Bottom of the lowest band, from local energies, in a triclinic lattice with space group P1

A particle in the infinite continuum has H = −∇² + V, where

V = −0.8 C₁ + C₂ − 0.4 C₃ − 0.6 C₄
C₁ = cos x
C₂ = cos y
C₃ = cos z
C₄ = sin(x − y)

The coordinates are the phases bᵢ·r of the cell's reciprocal basis, so ∇² = ∂x² + 0.5∂x∂y + 0.25∂x∂z + 1.25∂y² + 0.75∂y∂z + 1.5∂z², with energies in units of ħ²b₁²/2m. Reciprocal vectors G = (h, j, l) have integer entries, and |G|² = h² + 0.5hj + 0.25hl + 1.25j² + 0.75jl + 1.5l². Bound the least energy E₀, which is measured from V's mean.

Bounds and percentage ranges are rounded outwards (lower limits down, upper ones up). Percentages come from the printed numbers.

Term by term V ≥ −(0.8×1 + 1×1 + 0.4×1 + 0.6×1) = −2.8, and subdividing the cell proves V ≥ v = −2.5. To improve on E₀ ≥ −2.5, write H = (∇ + ∇S)†·(∇ + ∇S) + ε, with S real and periodic. Here ε = V + ∇²S − |∇S|² is the local energy of exp(−S). The first term is nonnegative and annihilates exp(−S), so min ε ≤ E₀ ≤ max ε (Barta).

Build S from C₁, C₂, C₃ and C₄. Each symmetrized wave C below has −∇²C = tC, so its coefficient in ∇Cᵢ·∇Cⱼ is that in CᵢCⱼ times (tᵢ + tⱼ − t)/2.

wave | t | size at most
C₁ | 1 | 1
C₂ | 1.25 | 1
C₃ | 1.5 | 1
C₄ | 1.75 | 1
C₅ = sin x | 1 | 1
C₆ = sin y | 1.25 | 1
C₇ = cos(x − y) | 1.75 | 1
C₈ = cos(y − z) | 2 | 1
C₉ = cos(x − z) | 2.25 | 1
C₁₀ = cos(x + y) | 2.75 | 1
C₁₁ = cos(x + z) | 2.75 | 1
C₁₂ = sin(x − y + z) | 2.75 | 1
C₁₃ = cos(y + z) | 3.5 | 1
C₁₄ = sin(x − y − z) | 3.75 | 1
C₁₅ = cos 2x | 4 | 1
C₁₆ = sin(2x − y) | 4.25 | 1
C₁₇ = sin(x − 2y) | 5 | 1
C₁₈ = cos 2y | 5 | 1
C₁₉ = cos 2z | 6 | 1
C₂₀ = cos(2x − 2y) | 7 | 1

C₁² = 1/2 + (1/2) C₁₅, so |∇C₁|² = 1/2 − (1/2) C₁₅
C₁C₂ = (1/2) C₇ + (1/2) C₁₀, so ∇C₁·∇C₂ = (1/8) C₇ − (1/8) C₁₀
C₁C₃ = (1/2) C₉ + (1/2) C₁₁, so ∇C₁·∇C₃ = (1/16) C₉ − (1/16) C₁₁
C₁C₄ = −(1/2) C₆ + (1/2) C₁₆, so ∇C₁·∇C₄ = −(3/8) C₆ − (3/8) C₁₆
C₂² = 1/2 + (1/2) C₁₈, so |∇C₂|² = 5/8 − (5/8) C₁₈
C₂C₃ = (1/2) C₈ + (1/2) C₁₃, so ∇C₂·∇C₃ = (3/16) C₈ − (3/16) C₁₃
C₂C₄ = (1/2) C₅ + (1/2) C₁₇, so ∇C₂·∇C₄ = (1/2) C₅ − (1/2) C₁₇
C₃² = 1/2 + (1/2) C₁₉, so |∇C₃|² = 3/4 − (3/4) C₁₉
C₃C₄ = (1/2) C₁₂ + (1/2) C₁₄, so ∇C₃·∇C₄ = (1/8) C₁₂ − (1/8) C₁₄
C₄² = 1/2 − (1/2) C₂₀, so |∇C₄|² = 7/8 + (7/8) C₂₀

For S = s₁C₁ + s₂C₂ + s₃C₃ + s₄C₄, ε has mean −0.5 s₁² − 0.625 s₂² − 0.75 s₃² − 0.875 s₄², and its terms include C₁ times −0.8 − s₁, C₂ times 1 − 1.25 s₂, C₃ times −0.4 − 1.5 s₃ and C₄ times −0.6 − 1.75 s₄.

The coefficients −0.8, 0.8, −4/15 and −12/35 would make ∇²S cancel V. Tuned for a term-by-term estimate, S = −0.22 C₁ + 0.15 C₂ − 0.26 C₃ − 0.28 C₄ gives
ε = −0.1575625 − 0.58 C₁ + 0.8125 C₂ − 0.01 C₃ − 0.11 C₄ + 0.042 C₅ + 0.0462 C₆ + 0.00825 C₇ + 0.014625 C₈ − 0.00715 C₉ − 0.00825 C₁₀ + 0.00715 C₁₁ − 0.0182 C₁₂ − 0.014625 C₁₃ + 0.0182 C₁₄ + 0.0242 C₁₅ + 0.0462 C₁₆ − 0.042 C₁₇ + 0.0140625 C₁₈ + 0.0507 C₁₉ − 0.0686 C₂₀.
The waves add up to at most 1.9430 in size, so E₀ ≥ −2.101.

Tuned for the true minimum, S = −0.43 C₁ + 0.41 C₂ − 0.2 C₃ − 0.22 C₄ gives
ε = −0.2698625 − 0.37 C₁ + 0.4875 C₂ − 0.1 C₃ − 0.215 C₄ + 0.0902 C₅ + 0.07095 C₆ + 0.044075 C₇ + 0.03075 C₈ − 0.01075 C₉ − 0.044075 C₁₀ + 0.01075 C₁₁ − 0.011 C₁₂ − 0.03075 C₁₃ + 0.011 C₁₄ + 0.09245 C₁₅ + 0.07095 C₁₆ − 0.0902 C₁₇ + 0.1050625 C₁₈ + 0.03 C₁₉ − 0.04235 C₂₀.
Subdivision proves −1.144 ≤ ε ≤ 1.05 everywhere.

Since min ε is concave in S, it can be maximized numerically, and then proved by subdivision. The listed waves join S in order of their terms' sizes in the last ε above. The shortfall is measured from the upper end of −0.7521 ≤ E₀ ≤ −0.7520, which Ritz's method and a Schur complement give in 465 fully symmetric functions (the ground state is positive, so it has that symmetry).

waves in S | rounded coefficients of C₁, C₂, C₃, C₄ | E₀ ≥ | relative shortfall | time
C₁, C₂, C₃ and C₄ | −0.43, 0.41, −0.20, −0.22 | −1.144 | 52% | 0.1 s
+ C₁₅, C₁₈ | −0.56, 0.54, −0.21, −0.21 | −1.025 | 36% | 0.1 s
+ C₅, C₆, C₁₇ | −0.56, 0.57, −0.20, −0.23 | −0.984 | 31% | 0.1 s
+ C₇, C₈, C₁₀, C₁₆, C₂₀ | −0.55, 0.54, −0.21, −0.28 | −0.896 | 19% | 0.3 s
+ C₉, C₁₁, C₁₂, C₁₃, C₁₄, C₁₉ | −0.55, 0.56, −0.24, −0.27 | −0.854 | 14% | 0.4 s
+ 20 more from the previous row's ε | −0.58, 0.58, −0.25, −0.32 | −0.815 | 8.4% | 1.7 s

The dual of the first row minimizes the energy over densities subject only to the uncertainty relation ⟨−∇²⟩ ≥ (1/4) ⟨C₁⟩²/⟨1/2 − (1/2) C₁₅⟩ and those for other mixtures of C₁, C₂, C₃ and C₄. These means are uncertified:

mean of | relaxed density | ground state
C₁ | 0.53 | 0.55
C₂ | −0.68 | −0.56
C₃ | 0.49 | 0.26
C₄ | 0.51 | 0.34
−∇² | 0.46 | 0.55

Second-order perturbation theory gives −0.8²×(1/2)/1 − 1²×(1/2)/1.25 − 0.4²×(1/2)/1.5 − 0.6²×(1/2)/1.75 ≈ −0.87619, which is provably too low, by 16% to 17% of |E₀|.